Five quantum particles joined as a network of 5 bonds: bounds from springs

Five distinguishable particles of mass 1, except that numbers 2 and 3 have mass 10, move in the three-dimensional continuum at zero total momentum. They are bonded along 15, 23, 24, 34, 45, and H = Σpᵢ²/2mᵢ + Σ_bonds v(r), with ħ = 1. Bound the ground-state energy E for v = ln r and v = r³.

Bounds are rounded outwards (lower ones down, upper ones up), and the constants in their formulas in the safe direction. Percentages come from the printed numbers.

If the kinetic energy is at least Σap², with each p conjugate to its bond, then E is at least the sum of the lowest levels e(a) of ap² + v. The naive split divides each particle's 1/2m equally among its bonds. Any springs kr²/2 on the bonds give a split that wastes nothing: if their ground state has ⟨r²⟩ = (3/2)D on a bond, then a = kD²/2 and p = Σₗ⟨rₗ·r⟩pₗ/⟨r²⟩ (optimized Hall–Post). In the tables D, a and e are rounded down in turn, and sums count each bond of a row. For k = 1 the normal modes' z = ω² solve (10z − 3)(10z³ − 61z² + 94z − 23) = 0, and are 0.300, 0.300, 2.03, 3.77, so Σω = ΣD ≈ 4.462.
bonds | naive a | D | a
15 | 1/2 + 1/4 = 3/4 | 1.352028 | 0.913989
23 | 1/40 + 1/40 = 1/20 | 0.365148 | 0.066666
24, 34 | 1/40 + 1/6 = 23/120 | 0.757060 | 0.286569
45 | 1/6 + 1/4 = 5/12 | 1.231104 | 0.757808

For v = ln r, scaling gives e(a) ≥ 1.04433 + (ln a)/2. The best springs obey k ∝ 1/D, solved by iteration (0.04 s) and rounded.
bond | naive e | e at k = 1 | tuned k | D | a | e
15 | 0.9004 | 0.9993 | 0.097 | 4.30050 | 0.89697 | 0.9899
23 | −0.4536 | −0.3098 | 1 | 0.41612 | 0.08657 | −0.1791
24 (×2) | 0.2183 | 0.4194 | 0.31 | 1.34835 | 0.28179 | 0.4110
45 | 0.6065 | 0.9056 | 0.12 | 3.39214 | 0.69039 | 0.8590
Summing over bonds gives E ≥ 1.4899 (naive), 2.4339 (k = 1) and 2.4918 (tuned k). Parabolas α + 2.58 kr²/2 that touch v lie above it, so envelope theory gives Σα + (3/2)Σω ≤ −1.4716 + 3.1145 × √2.58, and E ≤ 3.5311. A Gaussian with variances sD has ⟨H⟩ ≤ 0.77862/s + 2.5 ln s + 3.0247, so E ≤ 2.6084 at s = 0.311. Write it as exp(−ρ²/4s). Any function of this hyperradius ρ sees at most −0.25954∇² + 5 ln ρ − 2.9734 in 12 dimensions, the operator that reproduces those terms, so E ≤ 2.5745. A sum of 50 Gaussians reaches 2.5176 (7.5 s).
Thus 2.4918 ≤ E ≤ 2.5176. Relative to ⟨T⟩ = 2.5, the three splits fall short by 41%, 3.3% and 1.0%, and the envelope misses by 41%. Tuning the springs closes 69% of the gap left at k = 1.

For v = r³, scaling gives e(a) ≥ 3.45056 a^(3/5). The best springs obey k ∝ √D, solved by iteration (0.04 s) and rounded.
bond | naive e | e at k = 1 | tuned k | D | a | e
15 | 2.903 | 3.26929 | 1 | 1.354072 | 0.916755 | 3.27522
23 | 0.571 | 0.67956 | 0.58 | 0.452910 | 0.059486 | 0.63465
24 (×2) | 1.280 | 1.63014 | 0.79 | 0.854033 | 0.288102 | 1.63537
45 | 2.040 | 2.92162 | 0.97 | 1.262044 | 0.772486 | 2.95545
Summing over bonds gives E ≥ 8.074 (naive), 10.13075 (k = 1) and 10.13606 (tuned k). Parabolas α + 3.2 kr²/2 that touch v lie below it, so envelope theory gives Σα + (3/2)Σω ≥ −1.878 + 6.285 × √3.2, and E ≥ 9.364. A Gaussian with variances sD has ⟨H⟩ ≤ 1.5714/s + 31.129 s^(3/2), so E ≤ 10.1701 at s = 0.258. Functions of its hyperradius see at most −0.52380∇² + 0.70578 ρ³ in 12 dimensions, so E ≤ 10.1580. A sum of 50 Gaussians reaches 10.1423 (2.3 s).
Thus 10.13606 ≤ E ≤ 10.1423. Relative to the best upper bound, the three splits fall short by 20%, 0.11% and 0.062%, and the envelope misses by 7.7%. Tuning the springs closes 46% of the gap left at k = 1.